Bottom of the lowest band, from local energies, in a hexagonal lattice with plane group p3m1

A particle in the infinite continuum has H = −∇² + V, where

V = −0.2 C₁ + 0.1 C₂
C₁ = sin x − sin y − sin(x − y)
C₂ = cos 2x + cos 2y + cos(2x − 2y)

The coordinates are the phases bᵢ·r of the cell's reciprocal basis, so ∇² = ∂x² + ∂x∂y + ∂y², with energies in units of ħ²b₁²/2m. Reciprocal vectors G = (h, j) have integer entries, and |G|² = h² + hj + j². Bound the least energy E₀, which is measured from V's mean.

Bounds are rounded outwards (lower ones down, upper ones up). Percentages come from the printed numbers.

Term by term V ≥ −(0.2×3 + 0.1×3) = −0.9, and subdividing the cell proves V ≥ v = −0.67. To improve on E₀ ≥ −0.67, write H = (∇ + ∇S)†·(∇ + ∇S) + ε, with S real and periodic. Here ε = V + ∇²S − |∇S|² is the local energy of exp(−S). The first term is nonnegative and annihilates exp(−S), so min ε ≤ E₀ ≤ max ε (Barta).

Build S from C₁ and C₂. Each symmetrized wave C below has −∇²C = tC, so its coefficient in ∇Cᵢ·∇Cⱼ is that in CᵢCⱼ times (tᵢ + tⱼ − t)/2.

wave | t | size at most
C₁ | 1 | 3
C₂ | 4 | 3
C₃ = cos x + cos y + cos(x − y) | 1 | 3
C₄ = cos(2x − y) + cos(x − 2y) + cos(x + y) | 3 | 3
C₅ = sin(3x − 2y) − sin(3x − y) + sin(2x − 3y) − sin(2x + y) − sin(x − 3y) + sin(x + 2y) | 7 | 6
C₆ = sin 3x − sin 3y − sin(3x − 3y) | 9 | 3
C₇ = cos(4x − 2y) + cos(2x − 4y) + cos(2x + 2y) | 12 | 3
C₈ = cos 4x + cos 4y + cos(4x − 4y) | 16 | 3

C₁² = 3/2 − C₃ + C₄ − (1/2) C₂, so |∇C₁|² = 3/2 − (1/2) C₃ − (1/2) C₄ + (1/2) C₂
C₁C₂ = −(1/2) C₁ + (1/2) C₅ + (1/2) C₆, so ∇C₁·∇C₂ = −C₁ − (1/2) C₅ − C₆
C₂² = 3/2 + C₂ + C₇ + (1/2) C₈, so |∇C₂|² = 6 + 2 C₂ − 2 C₇ − 2 C₈

For S = s₁C₁ + s₂C₂, ε has mean −1.5 s₁² − 6 s₂², and its terms include C₁ times −0.2 − s₁ + 2 s₁s₂ and C₂ times 0.1 − 4 s₂ − 0.5 s₁² − 2 s₂².

The coefficients −0.2 and 0.025 would make ∇²S cancel V. Tuned for a term-by-term estimate, S = −0.2 C₁ + 0.02 C₂ gives
ε = −0.0624 − 0.008 C₁ − 0.0008 C₂ + 0.02 C₃ + 0.02 C₄ − 0.004 C₅ − 0.008 C₆ + 0.0008 C₇ + 0.0008 C₈.
The waves add up to at most 0.19920 in size, so E₀ ≥ −0.2616.

Tuned for the true minimum, S = −0.19 C₁ + 0.016 C₂ gives
ε = −0.055686 − 0.01608 C₁ + 0.017438 C₂ + 0.01805 C₃ + 0.01805 C₄ − 0.00304 C₅ − 0.00608 C₆ + 0.000512 C₇ + 0.000512 C₈.
Subdivision proves −0.1015 ≤ ε ≤ 0.109 everywhere.

Since min ε is concave in S, it can be maximized numerically, and then proved by subdivision. The listed waves join S in order of their terms' sizes in the last ε above. The shortfall is measured from the upper end of −0.067502 ≤ E₀ ≤ −0.067501, which Ritz's method and a Schur complement give in 501 fully symmetric functions (the ground state is positive, so it has that symmetry).

waves in S | rounded coefficients of C₁, C₂ | E₀ ≥ | relative shortfall | time
C₁ and C₂ | −0.20, 0.016 | −0.0981 | 45% | 28 ms
+ C₃, C₄ | −0.20, 0.017 | −0.0869 | 29% | 38 ms
+ C₅, C₆, C₇, C₈ | −0.21, 0.019 | −0.0721 | 6.8% | 46 ms
+ 8 more from the previous row's ε | −0.20, 0.020 | −0.0708 | 4.9% | 0.2 s
+ 16 more from the previous row's ε | −0.21, 0.020 | −0.0702 | 4.0% | 1.3 s

Second-order perturbation theory gives −0.2²×(3/2)/1 − 0.1²×(3/2)/4 ≈ −0.06375, which is provably too high, by about 5.6% of |E₀|.

Scale V by λ, and compare the first row's bound and relative shortfall with those of the Schur complement on the 6 functions of least t, which lowers λV among the rest to a floor proved afresh for each λ. Barta's bounds use the unrounded coefficients.

λ | E₀ at most | floor of λV | rounded coefficients in S | Barta | Schur
1 | −0.067501 | −0.67 | −0.20, 0.016 | −0.0981 (45%) | −0.067514 (0.019%)
4 | −0.9616 | −2.68 | −0.58, 0.029 | −1.070 (11%) | −0.9699 (0.86%)
16 | −6.879 | −10.8 | −1.4, 0.05 | −6.977 (1.4%) | −7.84 (14%)

Barta's bound is the higher only at λ = 16.